Closed-walk bounds for the Γ-matrix Kitaev model on the line graph of the quartz net, K = (1, 1, 1)

Eight-level systems, each with seven anticommuting Hermitian matrices Γ that square to 1, sit on the infinite line graph of the quartz net (a site on each of its bonds, with two sites joined if those bonds meet). Its 3D cell has six sites (A1 to A6), and A6(1,0,1) is A6 shifted by (1,0,1) cells. Each cell's 18 bonds form three symmetry classes:
class 1, K₁ = 1: A1–A5, A1–A6(1,0,1), A2–A3, A2–A4, A3–A4(0,0,−1), A5–A6(1,0,0) (making chains)
class 2, K₂ = 1: A1–A4, A1–A4(1,1,0), A2–A5, A2–A5(−1,0,0), A3–A6, A3–A6(0,−1,0) (making chains)
class 3, K₃ = 1: A1–A2, A1–A3(1,1,1), A2–A6, A3–A5(−1,0,0), A4–A5, A4–A6(0,−1,1) (making chains)
A site uses a different Γ for each of its bonds in H = Σ K ΓᵢΓⱼ. Bound the ground-state energy per site, e, without assuming a flux sector.

Bounds are rounded outwards (lower ones down, upper ones up), and any percentage after “over” down. Gaps come from the printed bounds.

Kitaev's mapping turns H into free Majorana fermions with conserved bond signs uᵢⱼ = −uⱼᵢ = ±1. For the best signs, e = −⟨|ε|⟩/2, averaged over the eigenvalues ε of Mᵢⱼ = iKuᵢⱼ. Row sums show |ε| ≤ 6. The moments μₙ = ⟨εⁿ⟩ count closed walks, and odd loops cancel against their reverses. Let w₁, w₂, w₃, w₄ be the mean product of iu around these loops, from −1 (π flux) to 1:
w₁: A1–A2–A5–A4, three squares a cell
w₂: A1–A2–A4–A5, three squares a cell
w₃: A1–A4–A2–A5, three squares a cell
w₄: A1–A4–A3(0,0,1)–A2(0,0,1)–A5(0,0,1)–A6(1,0,1), three hexagons a cell
With ΣK² = 6 at A1,
  μ₂ = 6
  μ₄ = 66 + 4w₁ + 4w₂ + 4w₃
  μ₆ = 864 + 108w₁ + 108w₂ + 108w₃ + 6w₄
  μ₈ = 12318 + 2312w₁ + 2312w₂ + 2312w₃ + 240w₄ + 920v
where −1 ≤ v ≤ 1 averages the 291 further loops a cell that 8 steps can trace.

Cauchy–Schwarz gives e ≥ −√μ₂/2 ≥ −1.2248. An even polynomial that touches t = |ε| from above at 3/2 and 3 uses more:
  8019 + 6075t² − 432t⁴ + 16t⁶ − 13122t = (2t − 3)²(t − 3)²(99 + 36t + 4t²) ≥ 0.
Averaging gives 13122⟨|ε|⟩ ≤ 29781 + 96w₄, which is at most 29877, at w₄ = 1. So e ≥ −9959/8748 > −1.1385.

For a trial sector, take u = 1 along each bond as listed, but −1 on A2–A3, A1–A4, A3–A6(0,−1,0), A1–A2, A3–A5(−1,0,0) and A4–A5, repeated in every cell. Then w₁ = −1, w₂ = −1, w₃ = −1 and w₄ = 1, and this sector has μ₄ = 54 and μ₆ = 546. Hölder's inequality gives e ≤ −√(μ₂³/μ₄)/2 ≤ −1.0000, and polynomials under |ε| of degree 8 and 32 give −1.0774 and −1.1132. An uncertified band sum is −1.1148.

Any even polynomial above |ε| on [0, 6] bounds e from below once every loop is given its worst flux. A linear program picks one of each degree, and Sturm's theorem checks it. The last two columns describe the uncertified optimum, and like the gap they use the loop relations.
degree | loop types | e ≥ | with loop relations | relative gap to −1.1132 | touches at t | w₁, w₂, w₃, w₄
2 | 0 | −1.2248 | −1.2248 | 10% | 2.4 | –
4 | 3 | −1.1980 | −1.1980 | 7.6% | 2.3, 6.0 | −1, −1, −1
6 | 4 | −1.1352 | −1.1352 | 2.0% | 1.4, 3.2 | −1, −1, −1, 1
8 | 37 | −1.1352 | −1.1336 | 1.8% | 1.4, 3.2, 6.0 | −1, −1, −1, 1
10 | 517 | −1.1352 | −1.1287 | 1.4% | 1.2, 2.9, 3.5 | −0.98, −0.98, −0.98, 1.00
The 5800 loop relations at degree 10 are among the linear inequalities that follow when two loops' signs fix that of a third.

The best lower bound is the table's entry for degree 10 with loop relations, from a separate polynomial that isn't printed. So −1.1287 ≤ e ≤ −1.1132. At degree 10 with the loop relations, w₁ ≥ 0 would force e ≥ −1.1129, so over 50% of those squares have π flux; and w₂ ≥ 0 would force e ≥ −1.1129, so over 50% of those squares have π flux; and w₃ ≥ −0.07 would force e ≥ −1.1129, so over 53% of those squares have π flux. Only w₁, w₂ and w₃ were tested in this way.